Delsarte–Yudin bounds for 18 particles on a circle with the soft-core repulsion 1/(1 + (r/0.8)⁶)

N = 18 classical particles lie on the unit circle in ℝ², and r is the chord between two. The energy E sums 1/(1 + (r/0.8)⁶) over all 153 pairs, and E₀ is its minimum. Particles may coincide.

Bounds are rounded outwards (lower ones down, upper ones up). Gaps and the slack on the trial come from the printed bounds.

Write 1/(1 + (r/0.8)⁶) as f(t), with t = x·y = 1 − r²/2. For a pair at the angle θ put P_k(t) = cos kθ. By the addition theorem, each structure factor S_k = 1 + (1/9) Σ_pairs P_k(t) is a sum of squares. For h = Σ c_k P_k,
E = 162 c₀ − 9 h(1) + Σ_pairs (f − h) + 9 Σ_(k≥1) c_k S_k,
so E₀ ≥ 162 c₀ − 9 h(1) if h ≤ f and c₁, c₂, … ≥ 0. Numerically f = 0.280 + 0.462 P₁ + 0.270 P₂ + 0.0943 P₃ − 0.0116 P₄ − 0.0481 P₅ − 0.0416 P₆ + … The negative P₄ term rules out h = f.

Linear programs find h, and interval arithmetic proves h ≤ f. The dual optimum (uncertified) gives a particle w partners at each contact point t, and its first negative S_k shows the least degree worth trying next.
degree | t (w) with w ≥ 0.01 | f(t) | lower bound | next S_k ≤ −0.002 (k ≤ 30) | seconds
1 | −0.059 (17) | 0.027 | 4.1 | S₂ = −16 | 0.05
2 | −1 (5.9), 0.438 (11.1) | 0.004, 0.156 | 15.7 | S₃ = −16 | 0.05
3 | −0.755 (8.1), 0.481 (7.2), 1 (1.7) | 0.006, 0.19, 1 | 28.01 | S₄ = −8.2 | 0.04
4 | −1 (2.4), −0.626 (5.8), 0.399 (6.5), 1 (2.3) | 0.004, 0.008, 0.131, 1 | 29.339 | S₇ = −6.5 | 0.06
7 | −0.943 (3.5), −0.57 (4.7), 0.401 (6.5), 1 (2.4) | 0.004, 0.008, 0.132, 1 | 29.381 | S₈ = −5.5 | 0.05
9 | −0.954 (2.7), −0.669 (4.7), −0.127 (1), 0.405 (6.2), 1 (2.4) | 0.004, 0.007, 0.022, 0.135, 1 | 29.475 | S₁₂ = −0.94 | 0.06
12 | −1 (0.18), −0.949 (2.6), −0.665 (4.7), −0.125 (1), 0.407 (6.2), 1 (2.4) | 0.004, 0.004, 0.007, 0.022, 0.136, 1 | 29.476 | S₁₃ = −0.93 | 0.07
16 | −0.959 (2.8), −0.655 (4.7), −0.142 (1), 0.415 (6.1), 1 (2.3) | 0.004, 0.007, 0.022, 0.141, 1 | 29.478 | – | 0.08

The best of 300 descents puts the particles on 6 sites, to within r = 0.02: 6 sites holding 3. Pairs of sites lie at t = −1 (×3), −1/2 (×6), 1/2 (×6). Its S_k start 0, 0, 0, 0, 0, 18. Its verified energy gives 29.478 ≤ E₀ ≤ 29.846. Random positions average 42.77, so the correlation energy (the amount that the upper bound saves) is 12.92. Relative to the correlation energy, the gap is 199% at degree 1, 109% at 2, 14% at 3, 3.9% at 4, 3.6% at 7, 2.9% at 9, 2.9% at 12 and 2.8% at 16.

A short certificate is exactly
h = 0.23743 + 0.3922 P₁ + 0.2355 P₂ + 0.1 P₃ + 0.0245 P₄ + 0.0041 P₇ + 0.0043 P₈ + 0.0018 P₉,
with h ≤ f proved on 23 subintervals. It has h(1) = 0.99983 against f(1) = 1, so E₀ ≥ 29.465. Its slack on the trial is 0.381. From unrounded values, the S_k supply under 0.1% of that. The table shares out the rest, assigning the trial's pairs to the nearest local minimum of f − h.
t | P₁, P₂, P₃, P₄, P₇, P₈, P₉ | f | h | pairs | share of slack
−0.954 | −0.954, 0.82, −0.611, 0.346, 0.532, −0.761, 0.921 | 0.00437 | 0.00437 | 27 | 3.2%
−0.664 | −0.664, −0.118, 0.821, −0.972, −0.932, 0.89, −0.25 | 0.00706 | 0.00701 | 54 | 9.7%
−0.128 | −0.128, −0.967, 0.376, 0.871, 0.782, 0.518, −0.915 | 0.02232 | 0.02213 | 0 | 0%
0.405 | 0.405, −0.672, −0.949, −0.097, −0.221, −0.981, −0.574 | 0.13462 | 0.13457 | 54 | 86.3%
1 | 1, 1, 1, 1, 1, 1, 1 | 1.00000 | 0.99983 | 18 | 0.8%

The same h gives E₀ ≥ 0.118715N² − 0.499915N for every N.
N | lower | trial's sites × occupancy | upper
16 | 22.392 | 1×4 + 4×3 | 22.850
17 | 25.810 | 5×3 + 1×2 | 26.363
18 | 29.465 | 6×3 | 29.846
19 | 33.357 | 4×4 + 1×3 | 33.850
20 | 37.487 | 5×4 | 37.669

Must particles come close? If all pairs have r ≥ r₀, h ≤ f is only needed there, and degree 30 gives E ≥ 29.497 for r₀ = 0.02, E ≥ 29.595 for r₀ = 0.05 and E ≥ 30.352 for r₀ = 0.1. The last exceeds the upper bound, so every ground state has a pair with r < 0.1.